The C4–C5 π bond order in OCHCHCHCHO from energy bounds alone

C₄H₄O₂ is the planar all-trans zigzag O–CH–CH–CH–CH–O, numbered 1 to 6 in that order. Its chain bonds lie in the yz plane at ±30° to +y, with the even atoms towards +z, and all its angles are 120°. Its bonds, and their symmetric copies, are O1–C2 = 1.21, C2–C3 = 1.48, C3–C4 = 1.35 and C–H = 1.09 Å. Ĥ is the Coulomb Hamiltonian of 6 π electrons (38 more are frozen) in 6 orbitals: π₁² π₂² π₃² of Hartree–Fock (RHF) in cc-pVDZ, and the 3 virtual π combinations closest to the STO-3G space. Its rounded integrals define a finite-basis problem, not the continuum one. Energies are in mEh, with totals counted from E(RHF) = −303.510 Eh. The Fock levels are π₁ −566 (22% each on O1 and O6), π₂ −544 (30% each on O1 and O6), π₃ −407 (37% each on C3 and C4), π₄ 114 (21% each on C3 and C4), π₅ 256 (31% each on C2 and C5) and π₆ 361 (28% each on C3 and C4). Percentages are uncertified weights of orbitals on atoms and, below, of vectors in excitations i → a of the RHF determinant (only the largest are listed).

ψ is the lowest of 92 ¹Ag states (in C₂h), and A is the C4–C5 π bond order, ½(u†v + v†u) summed over spin, for their atomic p_x orbitals u and v, averaged over its C₂h images. Operators are projected on these states. Atomic orbitals are the valence STO-3G functions, projected on the active orbitals and Löwdin-orthogonalized. Enclose ⟨A⟩ in ψ from the concavity of the lowest energy of Ĥ + λA, using a sharp floor under the second level and these trial states, found anew at each λ in fixed orbitals: Ritz vectors in the Hartree–Fock determinant's Krylov spaces. Bounds are rounded outwards. Widths are taken from the printed bounds; other table entries, intermediate steps and diagnostics use unrounded values.

As exceptions, the worked example's bounds on ⟨A⟩, its δ, each λ* and ratios quoted in the text come from the printed numbers. The Ritz bound U is rounded up, and Temple's L down.

Shell by shell, RHF gives 2×0.1336 (π₁) + 2×0.0399 (π₂) − 2×0.0335 (π₃) ≈ 0.280. A's spectrum lies between A₋ = −1 and A₊ = 1. With ψ as a trial state, the lowest ¹Ag level of Ĥ + λ(A − 0.28) obeys E₀(λ) ≤ E₀(0) + λ(⟨A⟩ − 0.28). So ⟨A⟩ is enclosed by a Ritz bound U ≥ E₀(0) and Temple's L = E − σ²/(β − E) ≤ E₀(±λ), where E and σ are a trial state's mean energy and spread. β is the second level (at λ = 0, 20% π₂ → π₄) rounded down, and is proved by an untimed Cholesky factorization after lifting the lowest state. λ is in mEh.

Krylov 4 (4 functions) has U = −84.92. At λ = 100, L = −88.678 − 26.593²/(291 + 88.678) ≈ −90.55, so ⟨A⟩ ≥ 0.28 + (−90.55 + 84.92)/100 ≈ 0.22. At λ = −100, L = −86.209 − 33.399²/(232 + 86.209) ≈ −89.72, so ⟨A⟩ ≤ 0.28 + (−84.92 + 89.72)/100 ≈ 0.33.
λ | E | σ | β | L | ⟨A⟩
−500 | −144.20 | 98.0 | 75 | −188.01 | ≤ 0.49
−200 | −92.68 | 45.5 | 195 | −99.87 | ≤ 0.36
−100 | −86.21 | 33.4 | 232 | −89.72 | ≤ 0.33
−50 | −84.93 | 29.3 | 249 | −87.50 | ≤ 0.34
−20 | −84.77 | 27.5 | 259 | −86.99 | ≤ 0.39
0 | −84.92 | 26.7 | 265 | −86.97 | –
20 | −85.27 | 26.2 | 271 | −87.20 | ≥ 0.16
50 | −86.17 | 25.9 | 279 | −88.02 | ≥ 0.21
100 | −88.68 | 26.6 | 291 | −90.55 | ≥ 0.22
200 | −97.47 | 30.7 | 307 | −99.81 | ≥ 0.20
500 | −153.94 | 44.9 | 280 | −158.60 | ≥ 0.13

Summed over excited states, the uncertified curvature −E₀″(0) is χ = 2×0.240²/351 (20% π₂ → π₄) + 2×0.141²/477 (47% π₃ → π₅) + 2×0.133²/565 (29% π₃² → π₄²) + 2×0.0993²/719 (19% π₁² → π₄²) + … ≈ 0.000552. If the uncertainty δ = U − L(0) = 2.05 and χ stayed constant, ±λ would give a width of 2δ/λ + χλ, which is least, 0.095, at λ* = √(4.10/0.000552) ≈ 86. Of the actual 0.11, rounding aside, about 53% comes from curvature, 36% from the errors of L and the rest from the error of U. Upper bounds E cannot replace L: doing so at λ = ±5 would claim [0.2663, 0.2688], and miss the true 0.2702.

For each trial space, trying round λ in a range set by λ*, the excitation gap and A's spread, and with the width in units of 0.00984, the distance from RHF's 0.28000 to the uncertified true 0.27016:
trial | dimension | ms each | δ | λ* | best λ tried | lower | upper | width
RHF | 1 | <0.1 | 260 | 970 | 500, −200 | −0.5 | A₊ | 150
Krylov 2 | 2 | 0.2 | 31 | 340 | ±200 | 0.06 | 0.54 | 49
Krylov 4 | 4 | 0.3 | 2.0 | 86 | ±100 | 0.22 | 0.33 | 11
Krylov 6 | 6 | 0.5 | 0.089 | 18 | ±20 | 0.260 | 0.281 | 2.1
Krylov 8 | 8 | 0.6 | 0.0094 | 5.8 | ±5 | 0.2670 | 0.2736 | 0.67
Krylov 12 | 12 | 0.8 | 4.7×10⁻⁵ | 0.41 | ±0.5 | 0.26992 | 0.27039 | 0.048

From Krylov 4 to Krylov 12, δ shrinks 43000-fold and the width 230-fold. The RHF value, 0.280001, is first excluded by Krylov 8, and Krylov 12 proves that correlation in this space lowers ⟨A⟩ by 0.00961 to 0.01009. Of the uncertified shift, −0.00984, changes of occupation (chiefly π₁ −0.059, π₂ −0.068, π₃ −0.088, π₄ +0.105 and π₅ +0.064) supply −0.00532. The other −0.00452 is off-diagonal, A_pq times the density matrix, with its largest terms from π₃–π₅ (2×0.175×(−0.0435) ≈ −0.015), π₂–π₄ (2×0.118×0.0390 ≈ 0.0092) and π₂–π₆ (2×0.0959×(−0.0215) ≈ −0.0041).

Varying C3–C4, with new orbitals but λ kept near its best value above, Krylov 12 gives:
C3–C4 | RHF value | β − U | δ | λ | lower | upper
1.20 Å | 0.2551 | 399 | 1.7×10⁻⁵ | ±0.2 | 0.24594 | 0.24622
1.35 Å | 0.28 | 351 | 4.7×10⁻⁵ | ±0.5 | 0.26992 | 0.27039
1.50 Å | 0.3024 | 309 | 0.00010 | ±0.5 | 0.29135 | 0.29207
1.60 Å | 0.3161 | 288 | 0.00015 | ±0.5 | 0.30420 | 0.30512

So ⟨A⟩ rises at each step from 1.20 Å to 1.60 Å.